How a Zeeman field on C4 polarizes the rest of 4-fluoroaniline

4-Fluoroaniline, C₆H₆FN, is the planar ring C(NH₂)–CH–CH–C(F)–CH–CH, numbered 1 to 6 in that order, with N7 on C1 and F8 on C4. The ring atoms lie on a circle in the yz plane, with z pointing from its centre to C1 and numbers increasing from +z towards +y, and outside bonds are radial (120° angles within substituents). Its bonds, and their symmetric copies, are C1–C2 = 1.41, C2–C3 = 1.40, C3–C4 = 1.39, C1–N7 = 1.38, C4–F8 = 1.35, N–H = 1.01 and C–H = 1.09 Å. Ĥ is the Coulomb Hamiltonian of 10 π electrons (48 more are frozen) in 8 orbitals: π₁² π₂² π₃² π₄² π₅² of Hartree–Fock (RHF) in cc-pVDZ, and the 3 virtual π combinations closest to the STO-3G space. Its rounded integrals define a finite-basis problem, not the continuum one. Energies are in Eh, with totals counted from E(RHF) = −384.607 Eh. The Fock levels are π₁ −0.674 (85% on F8), π₂ −0.534, π₃ −0.443 (41% on N7), π₄ −0.345 (26% each on C2 and C6), π₅ −0.283 (24% on C4), π₆ 0.229 (26% each on C3 and C5), π₇ 0.255 (34% on C1) and π₈ 0.464 (20% on C1). Percentages are uncertified weights of orbitals on atoms and, below, of vectors in excitations i → a of the RHF determinant (only the largest are listed).

ψ is the lowest of 616 ¹A₁ states (in C₂v), with energy E₀. Let O_b be the π spin S_z on atom b, in Löwdin-orthogonalized projections of the valence STO-3G functions. Adding −εO_a to Ĥ, where a is C4, changes ⟨O_b⟩ by εR_b to first order. Bound R_b, first when b is C1. Bounds are rounded outwards. Widths are taken from the printed bounds; other table entries, intermediate steps and diagnostics use unrounded values.

As an exception, the self-response's ratio to the uncoupled one comes from the printed numbers. Its range is rounded outwards.

R_b = 2⟨f|K⁻¹|g⟩, where K = Ĥ − E₀, and f and g are O_aψ and O_bψ, both triplets. An untimed diagonalization, then verified, supplies ψ and the gap in K ⪰ Δ for each symmetry in which f has a part:
symmetry | states | lowest state | Δ | f consists of | ‖f‖ | ‖g‖ | ⟨f, g⟩
³A₁ | 744 | 48% π₅ → π₇ | 0.188 | 29% π₅ → π₇ and 17% π₃ → π₇ | 0.3939 | 0.3889 | −0.0226

For any x and y, with residuals r = f − Kx and s = g − Ky, J = ⟨f, y⟩ + ⟨x, s⟩ is off by ⟨r|K⁻¹|s⟩. As ‖2K⁻¹ − 1/Δ‖ ≤ 1/Δ, R_b lies in 2J + (⟨r, s⟩ ± ‖r‖‖s‖)/Δ (Barnsley–Robinson). With x = y = 0 this is (−0.02263 ± 0.3939×0.3889)/0.188 ≈ [−0.94, 0.70]. Taking x = f/ω, with f's mean excitation energy ω = 0.337, and y likewise, gives −0.2632 + (−0.01236 ± 0.2098×0.1681)/0.188 ≈ [−0.52, −0.14]. Later rows make J stationary in larger spaces: the span of O_cψ over all atoms c, or excitations of the determinant. Widths are relative to the uncertified R_b = −0.379.
x and y | dimension | ms | 2J | centre shift | ± | R_b | relative width | R_a
x = y = 0 | 0 | 2 | 0 | −0.12 | 0.815 | [−0.94, 0.70] | 433% | [0.00, 1.66]
x ∝ f, y ∝ g | 1 | 3 | −0.263 | −0.066 | 0.188 | [−0.52, −0.14] | 100% | [0.92, 1.39]
span of all O_cψ | 5 | 3 | −0.319 | −0.086 | 0.125 | [−0.54, −0.28] | 69% | [1.03, 1.31]
singles | 9 | 5 | −0.264 | −0.242 | 0.574 | [−1.09, 0.07] | 306% | [0.82, 2.05]
up to doubles | 74 | 4 | −0.278 | −0.223 | 0.502 | [−1.01, 0.01] | 269% | [0.91, 1.98]
up to triples | 296 | 5 | −0.3754 | −0.0177 | 0.047 | [−0.441, −0.346] | 25% | [1.119, 1.218]
up to quadruples | 576 | 10 | −0.3763 | −0.0143 | 0.022 | [−0.413, −0.368] | 12% | [1.125, 1.172]
up to quintuples | 723 | 15 | −0.379128 | −0.000027 | 0.000057 | [−0.37922, −0.37909] | 0.034% | [1.130149, 1.130228]

The 5 vectors made from the correlated ψ give an interval 3.9 times narrower than the 74 excitations of the determinant.

For all atoms, beside the uncertified sum over uncoupled RHF orbitals:
b | bonds from C4 | ⟨f, g⟩ | uncoupled | x ∝ f, y ∝ g | span of all O_cψ | up to quintuples | first of all the trial spaces to fix the sign
C4 | 0 | 0.1552 | 0.347 | [0.92, 1.39] | [1.03, 1.31] | [1.130149, 1.130228] | x ∝ f, y ∝ g
C3, C5 | 1 | −0.0759 | −0.138 | [−0.81, −0.46] | [−0.79, −0.53] | [−0.630552, −0.630507] | x ∝ f, y ∝ g
F8 | 1 | −0.0050 | −0.001 | [−0.002, 0.048] | [0.021, 0.050] | [0.034004, 0.034039] | span of all O_cψ
C2, C6 | 2 | 0.0144 | 0.003 | [0.08, 0.43] | [0.17, 0.43] | [0.277444, 0.277493] | x ∝ f, y ∝ g
C1 | 3 | −0.0226 | −0.061 | [−0.52, −0.14] | [−0.54, −0.28] | [−0.37922, −0.37909] | x ∝ f, y ∝ g
N7 | 4 | −0.0046 | −0.017 | [−0.12, −0.01] | [−0.113, −0.052] | [−0.078958, −0.078906] | x ∝ f, y ∝ g

Alternation of the sign with the number of bonds provably fails at F8 and N7. The uncoupled estimate has the wrong sign at F8. By the best bounds on R_a, the self-response is 3.25 to 3.26 times the uncoupled one.